The saturation field of the periodic Anderson model on the comb

Spin-½ electrons move on an infinite one-dimensional lattice with sites A and B in each cell. Each site i also has a second orbital, labelled i′. Each cell's bonds, with the far end's cell offset in brackets, are of two types:
  α (backbone): A–A(1)
  β (teeth): A–B
Coordination numbers are 3 for A, and 1 for B.

  H = −Σ_bonds t T_ij + Σ_sites [U₂ d_i′ + ε′ n_i′ − v T_ii′],

with T_ij = Σ_σ (c†_iσ c_jσ + h.c.), n_i = n_i↑ + n_i↓ and d_i = n_i↑ n_i↓. Here t = 1, U₂ = 4, ε′ = −2 and v = 0.75. There are n = 2 electrons per site, or 4 per cell. A field adds −ω times the total Sᶻ. What is the least ω = ω_c at which the state with all spins up is a ground state?

Bounds are rounded outwards (lower ones down, upper ones up), and Lanczos's values of Δ up. Percentages come from the printed bounds.

A lower bound on ω_c. The polarized state cannot hop, and is an eigenstate of H with energy −2 per site. If one flipped spin changes H by Δ, a dilute gas of them wins for ω < −Δ. Apply S⁻_A, summed over the cells R with phase exp(ikR) at k = π. Lanczos's recursion from this state has the diagonal elements 0, 18/89, ≈0.58131, ≈0.65013, ≈0.63833 and squared couplings 11.125, ≈9.2751, ≈7.8724, ≈7.6567. Numbers marked ≈ are rounded from exact fractions, which the later steps use. Two vectors give Δ = 9/89 − √(81/7921 + 11.125) ≤ −3.2358, and further ones −4.2925, −4.6568 and −4.8060.
A larger basis has every configuration, up to translation, that H reaches in a few steps from a flip within one site. With 136 of them, the lowest Δ is about −3.098 at k = 0, −3.162 at π/6, −3.516 at π/3, −4.065 at π/2, −4.528 at 2π/3, −4.834 at 5π/6 and −4.940 at π. At k = π the proved bounds are:
steps | configurations | ω_c is at least
1 | 20 | 3.5376
2 | 42 | 4.4171
3 | 72 | 4.7393
4 | 104 | 4.8726
6 | 168 | 4.9789
9 | 264 | 5.0309
12 | 360 | 5.0502
The flip can also fall apart. A hole at k = π changes H by at most −2.5381, and a distant down electron at k = 0 by at most −2.5381, so ω_c ≥ 5.0762, which is better.

An upper bound. Spread the terms of one cell of H − ωSᶻ over equivalent places in a cluster operator h, or in several (I, II, …). The whole is then a positive sum of symmetric copies of these, so if all spins up is lowest in each, it is an exact ground state. The table has the least ω for which this was proved, with each type of term's total shared equally and with the shares optimized. In equal sharing, each of several clusters counts once for every symmetric copy that it has per cell. Sites are named by position, so B1 is site B of cell 1.
row | sites | bonds | equal weights | optimized | excess over 5.0762 | seconds
(a) | A0 B0; A0 A1 | 1β; 1α | 6.222 | 5.079 | 0.055% | 0.2
(b) | A0 B0 A1 | 1α 1β | 5.148 | 5.079 | 0.055% | 0.3
(c) | A0 B0 A1 B1 | 1α 2β | 5.079 | 5.079 | 0.055% | 15
(d) | A0 A1 B1 A2 | 2α 1β | 5.711 | 5.078 | 0.035% | 14

Row (a), with sites numbered from 1 as listed, has bonds β 12 in I and α 12 in II. At ω = 5.08, take
  h on I = −0.75 T_22′ − T_12 + 4 d_2′ − 2 n_2′ − 0.829 Sᶻ_1 − 0.001 Sᶻ_1′ − 5.08 Sᶻ_2 − 5.08 Sᶻ_2′.
  h on II = −0.75(T_11′ + T_22′)/2 − T_12 + 4(d_1′ + d_2′)/2 − 2(n_1′ + n_2′)/2 − 4.251(Sᶻ_1 + Sᶻ_2)/2 − 5.079(Sᶻ_1′ + Sᶻ_2′)/2.
All spins up has −7.495 and −6.665. With Sᶻ lower by ½, 1, 3/2, … the lowest levels exceed that by about 0.0005, 0.0009, 0.001, 0.002, 2.68, 4.64, 7.86, 10.99 on I; 0.0008, 0.0003, 1.74, 2.50, 4.33, 5.05, 7.19, 9.33 on II. So ω_c ≤ 5.08. The table's 5.079 has a separate certificate, not shown, with less rounded coefficients.

Result: 5.0762 ≤ ω_c ≤ 5.078. So no larger complex can lie more than 0.0018 per flip below the best of the trial states. The upper bound comes from row (d), by a separate certificate that is not shown.